Ground-state conditions on ⟨X⟩ for the transverse-field Ising ferromagnet on the pendant-spin square lattice, J = (−1, −1), h = 2.5

Spins 1/2 with Pauli matrices X, Y, Z sit on the infinite square lattice with one extra site hanging from every site. Its 2D cell has two sites (A, B), and A(1,0) is A shifted by (1,0) cells. Each cell's three bonds form two symmetry classes:
class 1, J₁ = −1: A–A(1,0), A–A(0,1) (making a connected net)
class 2, J₂ = −1: A–B (to the pendant sites, making dimers)
H = Σ J ZᵢZⱼ − h Σ Xᵢ counts each bond once, with h = 2.5. Bound x(B), the mean of ⟨X⟩ over the B sites, from both sides, for every periodic state that has the least energy per site, e.

Bounds and ranges are rounded outwards (lower ends down, upper ends up). Widths and percentages come from the printed numbers.

Let z₁, z₂ be the means of ⟨ZZ⟩ over each class and x(A), x(B) those of ⟨X⟩ over each letter's sites. Then e = −z₁ − 0.5 z₂ − 1.25 x(A) − 1.25 x(B). A ground state is stationary, ⟨[H, O]⟩ = 0 for any local O. It is also stable, ⟨P†[H, P]⟩ ≥ 0, as no local operator P can lower its energy (Bratteli–Kishimoto–Robinson). Both conditions are linear in the state, so they survive averaging over symmetries.

Call B site 0 and its neighbour A site 1. Then
  [H, Z₀]/2i = 2.5 Y₀
  [H, Y₀]/2i = −2.5 Z₀ + X₀Z₁
For P = aZ₀ + ibY₀, stability reads a²(2.5 x(B)) + 2ab(2.5) + b²(2.5 x(B) + z₂) ≥ 0 for all real a and b. So x(B) > 0 and, since |⟨ZZ⟩| ≤ 1, the determinant gives 2.5 x(B)² + x(B) ≥ 2.5. That alone proves x(B) ≥ 0.819.
Stationarity of Y₀Z₁, with equivalent strings merged, is
  x(B) + 2.5 ⟨Y₀Y₁⟩ − 2.5 z₂ = 0.

Any state bounds e from above. These repeat a unit along the given cell vectors, perhaps with commuting or disjoint gates on top, so that interval arithmetic can evaluate them on the infinite lattice.
optimized unit | repeated by | e ≤
two unentangled spins | (1,0) (0,1) | −2.7033
two spins with 3 commuting gates exp(−iθSᶻSᶻ), one a bond, in local axes | (1,0) (0,1) | −2.7244
one 16-site cluster | (2,−2) (1,3) | −2.7216
one 16-site cluster joined by two 4-site gates | (2,2) (2,−2) | −2.7262

The matrix ⟨P†Q⟩ over any list of operators is positive semidefinite in every state. A ground state averaged over symmetries keeps its energy, so entries can be equated under translations and 8 point operations, and many vanish or coincide by spin symmetries and time reversal. Optimizing over the remaining entries, or moments, is a semidefinite program, whose dual certificate is verified in interval arithmetic. Lists are centred on A and B, with 1 included, and reach is the sum of an operator's sites' distances from the centre, in bonds. This positivity uses X, Y, Z to reach 3 (114+54); H's own bond strings to reach 5 (49+21); other Pauli strings on bonds to reach 1 (40+8); products of spins two steps apart to reach 2 (198+36). Stability uses X, Y, Z to reach 2 (54+18); bond strings to reach 1 (45+9). The equations come from those short products O of two listed operators whose commutator needs no new moment. Each row minimizes and maximizes x(B), and also e where no trial energy is assumed.
row | constraints | moments | equations | x(B) | width, of the possible 2 | e | seconds for x(B)
1 | positivity, and e at most the unentangled state's | 1292 | 0 | 0.867 to 0.996 | 6.5% | ≥ −2.7350 | 5
2 | positivity, and e at most the best trial state's | 1292 | 0 | 0.913 to 0.982 | 3.5% | ≥ −2.7350 | 6
3 | positivity and stationarity, with no trial state | 1292 | 54 | −0.976 to 0.976 | 98% | −2.7344 to 2.7344 | 5
4 | row 3, and stability for P on one site | 1292 | 54 | 0.940 to 0.976 | 1.8% | −2.7344 to −2.5148 | 6
5 | row 3, and stability for sums of one-site operators | 1306 | 59 | 0.951 to 0.976 | 1.3% | −2.7344 to −2.6414 | 9
6 | row 5, with bond strings in those sums | 1428 | 93 | 0.952 to 0.976 | 1.2% | −2.7343 to −2.6530 | 8
7 | row 6 without stationarity | 1428 | 0 | 0.952 to 0.976 | 1.2% | −2.7348 to −2.6456 | 12
8 | row 6, and e at most the best trial state's | 1428 | 93 | 0.952 to 0.960 | 0.40% | ≥ −2.7343 | 11
9 | row 8 with longer lists | 3126 | 360 | 0.952 to 0.958 | 0.30% | ≥ −2.7318 | 81

Row 9 takes three-spin products to reach 2 (270+0) for positivity and X, Y, Z to reach 4 (198+114) for stability. The trial energy alone (row 2) leaves a window of 0.069, stability and stationarity alone (row 6) leave 0.024, and together (row 8) they leave 0.008. With no wavefunction at all, the conditions prove e ≤ −2.6530, which is weaker than even the unentangled state.

The rows' certificates aren't printed. Row 9 gives the best lower bound on e, and a trial state the best upper one. So −2.7318 ≤ e ≤ −2.7262, which is 0.0229 to 0.0285 below the unentangled state's −2.7033. Quantum Monte Carlo on 968 sites at temperature 1/10 gives an uncertified −2.7256 ± 0.0007, which is 0.0006 above the upper bound, but within its error of it.
The result is 0.952 ≤ x(B) ≤ 0.958, from row 9. The unentangled state has 0.950, which is ruled out, and the best trial state has 0.953. Row 8 also bounds other symmetry-averaged means:
mean | proved range
z₁ | 0.533 to 0.618
z₂ | 0.265 to 0.284
x(A) | 0.623 to 0.689
ZZ on A–A(1,1) (2 steps apart) | 0.493 to 0.597
ZZ on A–B(1,0) (2 steps apart) | 0.191 to 0.228
ZZ on A–B(1,1) (3 steps apart) | 0.180 to 0.223

At other fields, row 6 needs no trial state to give:
h | x(B) | e | width of e's range, relative to its lower end
1 | 0.717 to 0.847 | −1.7618 to −1.2621 | 28%
1.5 | 0.849 to 0.926 | −2.0308 to −1.7189 | 15%
2 | 0.915 to 0.959 | −2.3578 to −2.1829 | 7.4%
3 | 0.974 to 0.984 | −3.1575 to −3.1296 | 0.88%
3.5 | 0.986 to 0.989 | −3.6198 to −3.6119 | 0.22%
4.5 | 0.993 to 0.994 | −4.5876 to −4.5865 | 0.024%